Ising chain, with J₁, J₂, J₃, K, L and h

An infinite chain has spins σ = ±1. The energy is the sum over i of w = J₁σᵢ₋₁σᵢ + J₂σᵢ₋₂σᵢ + J₃σᵢ₋₃σᵢ + Kσᵢ₋₂σᵢ₋₁σᵢ + Lσᵢ₋₃σᵢ₋₁σᵢ − hσᵢ. Bound the least energy per site, E₀, over all sequences, for (J₁, J₂, J₃, K, L, h) = (3, 2, 1, 1, −2, 1) and (−4, 5, 3, 2, −4, 5).

A sequence is a walk v → v′ on 8 states, the last three symbols, and w(x) is the cost of appending x. For any function u, u(v′) − u(v) telescopes, so E₀ ≥ min [w + u(v′) − u(v)] over all steps. Any cycle's mean cost is an upper bound, and the best u reaches the minimum mean cycle.

For (3, 2, 1, 1, −2, 1), no step is cheaper than appending + to −−−, so E₀ ≥ −3 − 2 − 1 + 1 − 2 − 1 = −8. Howard's policy iteration chooses one step p from each state, at first the cheapest. It keeps the best cycle, reroutes the states that miss it, and solves u(v) = w − (cycle mean) + u(v′) along p. The next round takes the steps of least w + u(v′). The table gives each round's p, after rerouting, and its u.

v | w(+) | w(−) | p₁ | u₁ | p₂ | u₂ | p₃ | u₃
+++ | 4 | −4 | − | −4/3 | − | −4/3 | − | −8/7
++− | 0 | 0 | + | 0 | + | 0 | − | 0
+−+ | −2 | 2 | + | −8/3 | + | −8/3 | + | −16/7
+−− | −2 | 2 | + | 0 | − | −4 | − | −20/7
−++ | 6 | −6 | − | −10/3 | − | −10/3 | − | −22/7
−+− | −6 | 6 | + | −6 | + | −6 | + | −38/7
−−+ | 0 | 0 | + | −2/3 | − | −10/3 | − | −18/7
−−− | −8 | 8 | + | −6 | + | −26/3 | + | −54/7

Gaps are relative to the full range of the energy per site, from the minimum to the maximum mean cycle, 76/7.
Round 1: repeating (++−) gives E₀ ≤ −8/3. The worst step, −−+ → −+−, gives E₀ ≥ −6 + 2/3 = −16/3, a gap of 25%.
Round 2: repeating (++−) gives E₀ ≤ −8/3. The worst step, ++− → +−−, gives E₀ ≥ −4, a gap of 12%.
Round 3: repeating (−−+−++−) gives E₀ ≤ −20/7. Take u = u₃. Then no excess Δ = w + u(v′) − u(v) + 20/7 is negative:

v | u | Δ(+) | Δ(−)
+++ | −8/7 | 48/7 | 0
++− | 0 | 4/7 | 0
+−+ | −16/7 | 0 | 12/7
+−− | −20/7 | 8/7 | 0
−++ | −22/7 | 76/7 | 0
−+− | −38/7 | 0 | 80/7
−−+ | −18/7 | 16/7 | 0
−−− | −54/7 | 0 | 76/7

Δ vanishes along −+− → +−+ → −++ → ++− → +−− → −−− → −−+ → −+−, which repeats (++−−−+−), so E₀ = (7L + h − J₁ − J₂ − J₃ − K)/7 = −20/7. No other cycle ties. A cheapest fault, …(++−−−+−) ++−++−−−+− (++−−−+−)…, pays 4/7 on ++− → +−+. Now vary L alone. As E₀ is concave, certificates at the crossings and limits (not shown) prove the whole table.

a ground state | E₀ | range
(++−−−+−) | (7L − 6)/7 | L ≤ −12/7
(++−) | (L − 6)/3 | −12/7 ≤ L ≤ 0
(+−) | −2 | 0 ≤ L ≤ 1
(++−+−−) | (−4 − 2L)/3 | 1 ≤ L ≤ 10/7
(+++−+−−) | (−6 − 7L)/7 | L ≥ 10/7

For (−4, 5, 3, 2, −4, 5), no step is cheaper than appending + to +−+, so E₀ ≥ −4 − 5 + 3 − 2 − 4 − 5 = −17.

v | w(+) | w(−) | p₁ | u₁ | p₂ | u₂
+++ | −3 | 3 | + | 0 | − | 52/5
++− | 9 | −9 | − | −24 | − | 0
+−+ | −17 | 17 | + | −12 | + | −6/5
+−− | 3 | −3 | − | −18 | − | 8/5
−++ | −1 | 1 | + | 2 | − | 42/5
−+− | −5 | 5 | + | −14 | + | 6/5
−−+ | −15 | 15 | + | −10 | + | 4/5
−−− | −11 | 11 | + | −18 | + | −14/5

Gaps are relative to the full range, 92/5.
Round 1: repeating (+) gives E₀ ≤ −3. The worst step, −++ → ++−, gives E₀ ≥ 1 − 24 − 2 = −25, a gap of 120%.
Round 2: repeating (−−++−) gives E₀ ≤ −37/5. Take u = u₂. Then no excess Δ = w + u(v′) − u(v) + 37/5 is negative:

v | u | Δ(+) | Δ(−)
+++ | 52/5 | 22/5 | 0
++− | 0 | 76/5 | 0
+−+ | −6/5 | 0 | 134/5
+−− | 8/5 | 48/5 | 0
−++ | 42/5 | 42/5 | 0
−+− | 6/5 | 0 | 64/5
−−+ | 4/5 | 0 | 114/5
−−− | −14/5 | 0 | 92/5

Δ vanishes along −−− → −−+ → −++ → ++− → +−− → −−−, which repeats (++−−−), so E₀ = (J₁ − 3J₂ − 3J₃ − K + 3L + h)/5 = −37/5. No other cycle ties. A cheapest fault, …(++−−−) +++−−− (++−−−)…, pays 42/5 on −++ → +++. Now vary L alone.

a ground state | E₀ | range
(++−−−+−) | (7L − 1)/7 | L ≤ −85/7
(++−−−) | (3L − 25)/5 | −85/7 ≤ L ≤ −5/3
(+++−−−) | −6 | −5/3 ≤ L ≤ −1/3
(+++−−) | (−31 − 3L)/5 | −1/3 ≤ L ≤ 13
(+++−+−−) | −1 − L | L ≥ 13